A one-dimensional cluster ABC with contact forces

The real line holds one particle A of mass 5, one particle B of mass 2 and one particle C of mass 2. H = Σpᵢ²/2mᵢ + Σgᵢⱼδ(xᵢ − xⱼ) over three pairs (ħ = 1), where g(AB) = −3, g(AC) = −2 and g(BC) = 0. Is ABC stable, and where is the bottom E of its spectrum?

Decimal bounds, including those on the margin of stability, are rounded outwards (lower ones down, upper ones up). Percentages come from the printed bounds.

A pair of reduced mass μ has the cusp exp(−κ|x|), with κ = −μg: κ(AB) = 3 × 10/7 = 30/7, κ(AC) = 2 × 10/7 = 20/7 and κ(BC) = 0 × 1 = 0. So AB is bound at −½ × 30/7 × 3 = −45/7 and AC is bound at −½ × 20/7 × 2 = −20/7.

Hall–Post: the internal kinetic energy is the sum of the pairs' relative ones with weights (mᵢ + mⱼ)/9, and each weight divides that pair's energy. That gives E ≥ −(45/7)/(7/9) − (20/7)/(7/9) = −585/49 ≥ −11.9388.

Barta: E is at least the least Hψ/ψ of any positive ψ. The product ψ of the three cusps cancels every δ, and decays in each gap at the rate a = Σκ of the pairs spanning it. With vᵢ = −∂ᵢ ln ψ/mᵢ, the three orderings up to reflection have
ordering | a | v | Hψ/ψ = −Σ½mv² | probability
ABC | 50/7, 20/7 | −10/7, 15/7, 10/7 | −250/49 − 225/49 − 100/49 = −575/49 | 3/10
ACB | 50/7, 30/7 | −10/7, 10/7, 15/7 | −250/49 − 100/49 − 225/49 = −575/49 | 1/5
BAC | 30/7, 20/7 | −15/7, 2/7, 10/7 | −225/49 − 10/49 − 100/49 = −335/49 | 1/2
The least value, in ABC and ACB, proves E ≥ −575/49 ≥ −11.7347. The probabilities go as 1/Πa, and averaging gives E ≤ −65/7 ≤ −9.2857.

The v need not be a gradient. Squaring ∂ᵢ + mᵢvᵢ proves E ≥ −max Σ½mv² whenever the separation speeds of two neighbours, before and after their exchange, add up to at least −2g: 6 for AB, 4 for AC and 0 for BC. The optimum rounds to this, with v reversed and negated in mirror images.
ordering | v | Σ½mv²
ABC | −1.29, 1.9, 1.31 | 9.48635
ACB | −1.28, 1.31, 1.9 | 9.4221
BAC | −2.5, 0.31, 1.72 | 9.44865
In BAC, for instance, BA has 2.81 + 3.19 = 6 with ABC and AC has 1.41 + 2.59 = 4 with BCA. Hence E ≥ −9.48635.

For an upper bound, let the rate in a gap depend freely on the two groups that it separates: a = 6.8 for A–BC, 4.6 for B–AC and 3.1 for C–AB.
ordering | probability | v | Σ½mv² | contacts Σga
ABC | 0.3172 | −1.36, 1.85, 1.55 | 10.45 | −20.4
ACB | 0.2138 | −1.36, 1.1, 2.3 | 11.12 | −13.6
BAC | 0.4690 | −2.3, 0.3, 1.55 | 7.918 | −13.8 − 6.2 = −20
The unrounded entries give E ≤ −9.3524, and sums of 3, 8 and 24 such functions give −9.3695, −9.3880 and −9.3907 (0.62 s).

Against E ≤ −9.3907, relative gaps are 27% for Hall–Post, 25% for Barta and 0.69% for the unrounded v, whose bound is −9.4552 (70 ms). Uncertified, the optimum's multipliers (and the trial state) give probability 0.432 (0.458) to BAC, 0.337 (0.323) to ABC and 0.231 (0.219) to ACB, while ⟨δ⟩ is 4.32 (4.31) for AB, 2.97 (2.92) for AC and 1.76 (1.87) for BC.

Thresholds are −45/7 for C + AB, −20/7 for B + AC and 0 for A + BC. So ABC is stable, by at least 2.9621 and at most 3.0267, against C + AB.